Lehmann's bounds on two ¹Σg⁺ levels of two electrons on four charges 1/2 (line with spacings R, 2R and R, R = 3 bohr)

Two electrons move in the continuum around fixed point charges: X(1), X(2), X(3) and X(4) lie on a line in that order, with spacings R, 2R and R, where R = 3. In atomic units Ĥ = h₁ + h₂ + 1/r₁₂, with h = −∇²/2 − (1/2)/r_X(1) − (1/2)/r_X(2) − (1/2)/r_X(3) − (1/2)/r_X(4). Energies omit the Coulomb energy among the centres, 2·(1/4)/3 + (1/4)/6 + 2·(1/4)/9 + (1/4)/12 ≈ 0.285. The point group is D∞h, of whose rotations about the z axis only multiples of 45° are used to sort the states. In the sector ¹Σg⁺ (totally symmetric), the levels are E₀ ≤ E₁ ≤ …, with each multiplet counted once. Enclose the lowest few together.

Energy bounds are rounded outwards (lower ones and ρ down, upper ones up), and certified gaps are rounded up. The height above E₀ and its percentage come from the printed bounds.

The states of h below −0.109 are counted by the eigenvalues above 1 of its Birman–Schwinger kernel. Expanding that in 1540 Sturmians, with a bound on the rest, shows that eigenvalue number 24 is at most 0.966, so there are only 23: 5×σg + 4×σu + 3×πu + 2×πg + δg + δu. Gaussian orbitals |i⟩ approximate those, and σg + πu + σu + πg more allow for correlation. Bounds on their residuals prove h ≥ Σ eᵢ|i⟩⟨i| − 0.109(1 − P), where P projects on all 29. These are the main ones used below, with their radius about the centre of charge, their mean inverse distance from each kind of centre (which shows where they sit) and their e:

orbital | √⟨r²⟩ | ⟨1/r_X(1)⟩ | ⟨1/r_X(2)⟩ | e
1σg | 4.54 | 0.26 | 0.35 | −0.4418
1σu | 5.07 | 0.29 | 0.34 | −0.4219
2σg | 5.65 | 0.27 | 0.24 | −0.2965
2σu | 6.7 | 0.25 | 0.27 | −0.2367
3σg | 7.8 | 0.13 | 0.18 | −0.1973
4σg | 11 | 0.13 | 0.13 | −0.1414

Without repulsion a configuration has its bare energy, the sum of its e. A state with an electron outside P is only known to lie above −0.4418 − 0.109 = −0.5508, a ceiling on every bound from these orbitals. Bazley's projection restores part of the repulsion: by Cauchy–Schwarz, 1/r₁₂ is at least the operator that is (Q r₁₂ Q)⁻¹ on a set Q of configurations and 0 elsewhere, so that replacement lowers every level.

Alone in Q, a configuration is lifted by 1/⟨r₁₂⟩, which is less than its true ⟨1/r₁₂⟩, while the others stay at their bare energies. The lowest few are:

sector | configuration | bare | ⟨r₁₂⟩ | bare + 1/⟨r₁₂⟩ | ⟨1/r₁₂⟩
¹Σg⁺ | (1σg)² | −0.4418 − 0.4418 = −0.8836 | 5.694 | −0.71 | 0.257
¹Σg⁺ | (1σu)² | −0.4219 − 0.4219 = −0.8438 | 6.246 | −0.68 | 0.257
¹Σg⁺ | 1σg 2σg | −0.4418 − 0.2965 = −0.7383 | 6.111 | −0.57 | 0.261
¹Σg⁺ | 1σu 2σu | −0.4219 − 0.2367 = −0.6586 | 7.051 | −0.52 | 0.250
¹Σg⁺ | 1σg 3σg | −0.4418 − 0.1973 = −0.6391 | 8.357 | −0.52 | 0.160
¹Σg⁺ | (2σg)² | −0.2965 − 0.2965 = −0.5930 | 7.042 | −0.45 | 0.212
¹Σg⁺ | 1σg 4σg | −0.4418 − 0.1414 = −0.5832 | 10.68 | −0.49 | 0.131

That projection supplies a ρ ≤ Eₙ. Take the lowest n Ritz functions ψ of K correlated Gaussians, with upper bounds λ and residuals r = (Ĥ − λ)ψ. If their matrix of (Ĥ − x)(Ĥ − ρ) has k negative eigenvalues, then at least k levels lie between x and ρ, so Eₙ₋ₖ > x. That is Lehmann's bound. Even with half its kinetic energy, h is certified to stay above −0.65. So with T the electrons' kinetic energy and any s > 0, Ĥ + c ≥ (T + s)/2 for c = 1.3 + s/2. Dividing the product by Ĥ + c gives a weighted bound, in which (ρ + c)μ takes the place of ‖r‖² when x is near λ, for a certified μ ≥ 2⟨r|(T + s)⁻¹|r⟩. For comparison, "one by one" estimates the gap from applying that to single functions from the top down, each taking as its ρ the better of the result for the level above and Bazley's bound on it.

¹Σg⁺ has 6·7/2 (σg⊗σg) + 5·6/2 (σu⊗σu) + 4·5/2 (πu⊗πu) + 3·4/2 (πg⊗πg) + 1·2/2 (δg⊗δg) + 1·2/2 (δu⊗δu) = 54 configurations. With Q made from the lowest orbitals:

orbitals | size of Q | E₀ ≥ | E₁ ≥ | E₂ ≥
1 | 1 | −0.8438 | −0.7383 | −0.7080
2 | 2 | −0.7453 | −0.7383 | −0.6586
3 | 4 | −0.7450 | −0.6586 | −0.6391
5 | 5 | −0.7448 | −0.6586 | −0.6391
8 | 8 | −0.7442 | −0.6391 | −0.5977
12 | 15 | −0.7440 | −0.5980 | −0.5832
23 | 36 | −0.7439 | −0.5976 | −0.5558
26 | 46 | −0.7438 | −0.5971 | −0.5554
29 | 54 | −0.7438 | −0.5966 | −0.5548

Take n = 2, ρ = −0.555, s = 0.2 and c = 1.4. In brackets is each Ritz value's gap to its weighted lower bound, with both rounded outwards:

K | λ₀ | λ₁ | seconds
8 | −0.7389 (0.2048) | −0.580 (0.199) | 0.2
16 | −0.7418 (0.0162) | −0.5910 (0.1232) | 0.4
32 | −0.74306 (0.00329) | −0.5933 (0.0318) | 1.0
64 | −0.74331 (0.00048) | −0.5938 (0.0050) | 3.1
128 | −0.743348 (0.000057) | −0.59394 (0.00061) | 11
256 | −0.7433523 (0.0000061) | −0.593951 (0.000063) | 44

At K = 256, the certified gaps compare with the estimates from the matrix's diagonal alone:

level | ‖r‖²/(ρ − λ) | unweighted gap | μ(ρ + c)/(ρ − λ) | weighted gap | one by one
E₀ | 0.00145/0.1883523 ≈ 0.0077 | 0.0078 | 1.33×10⁻⁶·0.845/0.1883523 ≈ 6.0×10⁻⁶ | 0.0000061 | 7.2×10⁻⁶
E₁ | 0.00134/0.038951 ≈ 0.034 | 0.035 | 2.89×10⁻⁶·0.845/0.038951 ≈ 6.3×10⁻⁵ | 0.000063 | 6.3×10⁻⁵

level | leading configurations (uncertified) | best enclosure | height above E₀
E₀ | (1σg)² 52%, (1σu)² 41% | [−0.7433584, −0.7433523] | —
E₁ | 1σg 2σg 27%, (1σg)² 26% | [−0.594014, −0.593951] | [0.1493383, 0.1494074] (±0.023%)